Closed walks for free fermions on an infinite kagome strip

Each site has one fermion mode, and the number of particles is free. H is the sum of h over all shifts of the site numbers by multiples of 5. Enclose the ground-state energy per cell, e₀, for
  (a) h = (−2c₁†c₂ − 2c₁†c₃ − 2c₂†c₃ − c₂†c₆ − 2c₃†c₄ − 2c₃†c₅ − 2c₄†c₅ − c₅†c₉ + h.c.) + 2c₁†c₁ + 2c₃†c₃ + 2c₄†c₄
  (b) h = (−c₁†c₂ − 2c₁†c₃ − 2c₂†c₃ − c₂†c₆ − 2c₃†c₄ − 2c₃†c₅ − c₄†c₅ − c₅†c₉ + h.c.)
  (c) h = (−2c₁†c₂ − c₁†c₃ − c₂†c₃ − c₂†c₆ − c₃†c₄ − c₃†c₅ − 2c₄†c₅ − c₅†c₉ + h.c.)

Bounds, including intermediate ones, are rounded outwards (lower ones down, upper ones up). Percentages come from the rounded numbers as printed.

(a) Let T be the one-particle matrix, with traces per cell. Filling its negative levels gives e₀ = (tr T − S)/2, with S = tr |T|. S is bounded through the traces of powers of T, which are sums over closed walks. Here tr T = 6. Applied to each site's unit vector, T, T² and T³ give the nonzero amplitudes (with × marking repeats)
  site 1 (and 4, in another order): {−2 ×2, −1, 2}, {−4, −2, 2 ×3, 4 ×2, 13}, {−50, −21, −20, −8, −4 ×4, −2, 4 ×3, 8, 36}
  site 2 (and 5): {−2 ×2, −1}, {−2, 2 ×3, 4 ×2, 9}, {−34, −21, −20, −8 ×2, −4 ×4, −2, 2, 4}
  site 3: {−2 ×4, 2}, {−4 ×2, 2 ×4, 20}, {−50 ×2, −34 ×2, −8 ×2, −4 ×4, 4 ×4, 56}
Their squared norms add up to tr T² = 2·13 + 2·9 + 20 = 64, tr T⁴ = 2·233 + 2·129 + 448 = 1172 and tr T⁶ = 2·4881 + 2·2213 + 10704 = 24892. By Hölder's inequality, √((tr T²)³/tr T⁴) ≤ S ≤ √(n tr T²) for n sites. That is √(64³/1172) ≤ S ≤ √(5·64), or 14.9556 ≤ S ≤ 17.8886.

By the rows' sums of absolute values, every level has a size x between 0 and 10. Sum over the levels a polynomial that is nonnegative there, and whose only odd power is x:
  (2x − 7)²(10 − x)(x + 17) = −4x⁴ + 827x² − 5103x + 8330, so S ≤ (−4·1172 + 827·64 + 8330·5)/5103 ≤ 17.6152
  (x² − 7x + 11)²(x² + 14x + 60) = x⁶ − 65x⁴ + 2225x² − 7546x + 7260, so S ≤ (24892 − 65·1172 + 2225·64 + 7260·5)/7546 ≤ 16.8848
Finally, e₀ = (6 − S)/2.

Hence −5.4424 ≤ e₀ ≤ −4.4778, a gap of 13% of the upper bound's depth below the spectrum's mean (at 3). A grid of wavevectors gives −5.307 (uncertified).

(b) Here tr T = 0. Applied to each site's unit vector, T, T² and T³ give the nonzero amplitudes
  site 1 (and 2, 4, 5): {−2, −1 ×2}, {1 ×2, 2 ×2, 4 ×3, 6}, {−36, −11 ×2, −8 ×4, −4 ×4, −2 ×2, −1 ×2}
  site 3: {−2 ×4}, {2 ×8, 16}, {−36 ×4, −16, −8 ×2, −2 ×8}
So tr T² = 4·6 + 16 = 40, tr T⁴ = 4·94 + 288 = 664 and tr T⁶ = 4·1868 + 5600 = 13072. By Hölder's inequality, √(40³/664) ≤ S ≤ √(5·40), or 9.8176 ≤ S ≤ 14.1422.

Now x ≤ 8:
  (2x − 5)²(8 − x)(x + 13) = −4x⁴ + 491x² − 2205x + 2600, so S ≤ (−4·664 + 491·40 + 2600·5)/2205 ≤ 13.5982
  (x² − 6x + 7)²(x² + 12x + 43) = x⁶ − 51x⁴ + 1191x² − 3024x + 2107, so S ≤ (13072 − 51·664 + 1191·40 + 2107·5)/3024 ≤ 12.3622
  x(x − 4)²(8 − x)(x² + 16x + 72) = −x⁶ + 104x⁴ − 3712x² + 9216x, so S ≥ (13072 − 104·664 + 3712·40)/9216 = 1927/192 ≥ 10.0364
Finally, e₀ = −S/2.

Hence −6.1811 ≤ e₀ ≤ −5.0182, a gap of 23% of the upper bound's depth below the spectrum's mean (at 0). A grid of wavevectors gives −5.871.

(c) Here tr T = 0. Applied to each site's unit vector, T, T² and T³ give the nonzero amplitudes
  site 1 (and 2, 4, 5): {−2, −1 ×2}, {1 ×4, 2 ×3, 6}, {−16, −11, −9, −4 ×4, −2 ×4, −1 ×4}
  site 3: {−1 ×4}, {1 ×4, 2 ×4, 4}, {−9 ×4, −8, −2 ×10}
So tr T² = 4·6 + 4 = 28, tr T⁴ = 4·52 + 36 = 244 and tr T⁶ = 4·542 + 428 = 2596. By Hölder's inequality, √(28³/244) ≤ S ≤ √(5·28), or 9.4851 ≤ S ≤ 11.8322.

Now x ≤ 4:
  (x − 2)²(4 − x)(x + 8) = −x⁴ + 44x² − 144x + 128, so S ≤ (−244 + 44·28 + 128·5)/144 = 407/36 ≤ 11.3056
  (x² − 5x + 5)²(x² + 10x + 30) = x⁶ − 35x⁴ + 575x² − 1250x + 750, so S ≤ (2596 − 35·244 + 575·28 + 750·5)/1250 = 11.1248
  x(2x − 5)²(4 − x)(36x² + 324x + 845) = −144x⁶ + 4504x⁴ − 56325x² + 84500x, so S ≥ (144·2596 − 4504·244 + 56325·28)/84500 ≥ 10.0822
Finally, e₀ = −S/2.

Hence −5.5624 ≤ e₀ ≤ −5.0411, a gap of 10% of the upper bound's depth below the spectrum's mean (at 0). A grid of wavevectors gives −5.455.